Squares of differential operators for a quartic dispersion

(a) On the line, with p = −i d/dx, let H = p⁴ + 4px²p + 3x⁴ + (1/2)x². Enclose E₀, the infimum of ⟨H⟩.
(b) As in (a), with H = p⁴ + 4px²p + 3x⁴ + x².
(c) As in (a), with H = p⁴ + 4px²p + 3x⁴ + 4x².

Bounds are rounded outwards (lower ones down, upper ones up). Gaps and percentages come from the rounded numbers as printed.

(a) H is real, so take ψ real. Products are reduced by parts: ∫fψψ′ = −½∫f′ψ², ∫fψ′ψ″ = −½∫f′ψ′² and ∫fψψ″ = ∫(½f″ψ² − fψ′²).

The squares
  ‖ψ″ − (17/10)x²ψ + (27/20)ψ‖² = ⟨p⁴ + (17/5)px²p − (27/10)p² + (289/100)x⁴ − (459/100)x² − 631/400⟩
  (11/100)‖x²ψ − (1/22)ψ‖² = ⟨(11/100)x⁴ − (1/100)x² + 1/4400⟩
  (3/5)‖xψ′‖² = ⟨(3/5)px²p⟩
  (27/10)‖ψ′ + (37/27)xψ‖² = ⟨(27/10)p² + (1369/270)x² − 37/10⟩
  (4/135)‖xψ‖² = ⟨(4/135)x²⟩
add up to ⟨H − 1161/220⟩, so E₀ ≥ 1161/220 > 5.2772.

Mixing xψ′ into the squares does better:
  ‖ψ″ + (17/10)x²ψ + (27/10)xψ′ + (7/5)ψ‖² = ⟨p⁴ + (389/100)px²p − (11/2)p² + (289/100)x⁴ − (901/100)x² + 79/50⟩
  (11/100)‖x²ψ + xψ′ + (2/11)ψ‖² = ⟨(11/100)px²p + (11/100)x⁴ − (29/100)x² − 9/550⟩
  (11/2)‖ψ′ + (73/55)xψ‖² = ⟨(11/2)p² + (5329/550)x² − 73/10⟩
  (61/550)‖xψ‖² = ⟨(61/550)x²⟩
These add up to ⟨H − 631/110⟩, so E₀ ≥ 631/110 > 5.7363.

The state e^(−2x²/3) has ⟨p⁴⟩ = 4/3, ⟨px²p⟩ = 3/4, ⟨x⁴⟩ = 27/64 and ⟨x²⟩ = 3/8, so E₀ ≤ 4/3 + 3 + 81/64 + 3/16 = 1111/192 < 5.7865.

So 5.7363 ≤ E₀ ≤ 5.7865, a gap of 1.3% of the height above the least value of H's Weyl symbol (3.78). Numerically (uncertified) E₀ ≈ 5.78339. On the same scale the lower bounds 5.2772 and 5.7363 miss it by 13% and 1.2%, and the upper by 0.082%.

(b) The squares
  ‖ψ″ − (43/25)x²ψ + (33/25)ψ‖² = ⟨p⁴ + (86/25)px²p − (66/25)p² + (1849/625)x⁴ − (2838/625)x² − 1061/625⟩
  (26/625)‖x²ψ − (31/26)ψ‖² = ⟨(26/625)x⁴ − (62/625)x² + 961/16250⟩
  (14/25)‖xψ′‖² = ⟨(14/25)px²p⟩
  (66/25)‖ψ′ + (16/11)xψ‖² = ⟨(66/25)p² + (1536/275)x² − 96/25⟩
  (3/55)‖xψ‖² = ⟨(3/55)x²⟩
add up to ⟨H − 3561/650⟩, so E₀ ≥ 3561/650 > 5.478.

Mixing xψ′ into the squares does better:
  ‖ψ″ + (5/3)x²ψ + (8/3)xψ′ + (3/2)ψ‖² = ⟨p⁴ + (34/9)px²p − (17/3)p² + (25/9)x⁴ − (25/3)x² + 19/12⟩
  (2/9)‖x²ψ + xψ′‖² = ⟨(2/9)px²p + (2/9)x⁴ − (2/3)x²⟩
  (17/3)‖ψ′ + (45/34)xψ‖² = ⟨(17/3)p² + (675/68)x² − 15/2⟩
  (5/68)‖xψ‖² = ⟨(5/68)x²⟩
These add up to ⟨H − 71/12⟩, so E₀ ≥ 71/12 > 5.916.

The state e^(−2x²/3) has ⟨p⁴⟩ = 4/3, ⟨px²p⟩ = 3/4, ⟨x⁴⟩ = 27/64 and ⟨x²⟩ = 3/8, so E₀ ≤ 4/3 + 3 + 81/64 + 3/8 = 1147/192 < 5.974.

So 5.916 ≤ E₀ ≤ 5.974, a gap of 1.5% of the height above the least value of H's Weyl symbol (3.97). Numerically (uncertified) E₀ ≈ 5.9685. On the same scale the lower bounds 5.478 and 5.916 miss it by 12% and 1.3%, and the upper by 0.14%.

(c) The squares
  ‖ψ″ − (17/10)x²ψ + (7/5)ψ‖² = ⟨p⁴ + (17/5)px²p − (14/5)p² + (289/100)x⁴ − (119/25)x² − 36/25⟩
  (11/100)‖x²ψ − (2/11)ψ‖² = ⟨(11/100)x⁴ − (1/25)x² + 1/275⟩
  (3/5)‖xψ′‖² = ⟨(3/5)px²p⟩
  (14/5)‖ψ′ + (7/4)xψ‖² = ⟨(14/5)p² + (343/40)x² − 49/10⟩
  (9/40)‖xψ‖² = ⟨(9/40)x²⟩
add up to ⟨H − 697/110⟩, so E₀ ≥ 697/110 > 6.3363.

Mixing xψ′ into the squares does better:
  ‖ψ″ + (5/3)x²ψ + (8/3)xψ′ + (19/12)ψ‖² = ⟨p⁴ + (34/9)px²p − (35/6)p² + (25/9)x⁴ − (145/18)x² + 233/144⟩
  (2/9)‖x²ψ + xψ′ + (1/8)ψ‖² = ⟨(2/9)px²p + (2/9)x⁴ − (11/18)x² − 7/288⟩
  (35/6)‖ψ′ + (103/70)xψ‖² = ⟨(35/6)p² + (10609/840)x² − 103/12⟩
  (31/840)‖xψ‖² = ⟨(31/840)x²⟩
These add up to ⟨H − 671/96⟩, so E₀ ≥ 671/96 > 6.9895.

The state e^(−3x²/4) has ⟨p⁴⟩ = 27/16, ⟨px²p⟩ = 3/4, ⟨x⁴⟩ = 1/3 and ⟨x²⟩ = 1/3, so E₀ ≤ 27/16 + 3 + 1 + 4/3 = 337/48 < 7.0209.

So 6.9895 ≤ E₀ ≤ 7.0209, a gap of 0.63% of the height above the least value of H's Weyl symbol (5.02). Numerically (uncertified) E₀ ≈ 7.01904. On the same scale the lower bounds 6.3363 and 6.9895 miss it by 14% and 0.59%, and the upper by 0.037%.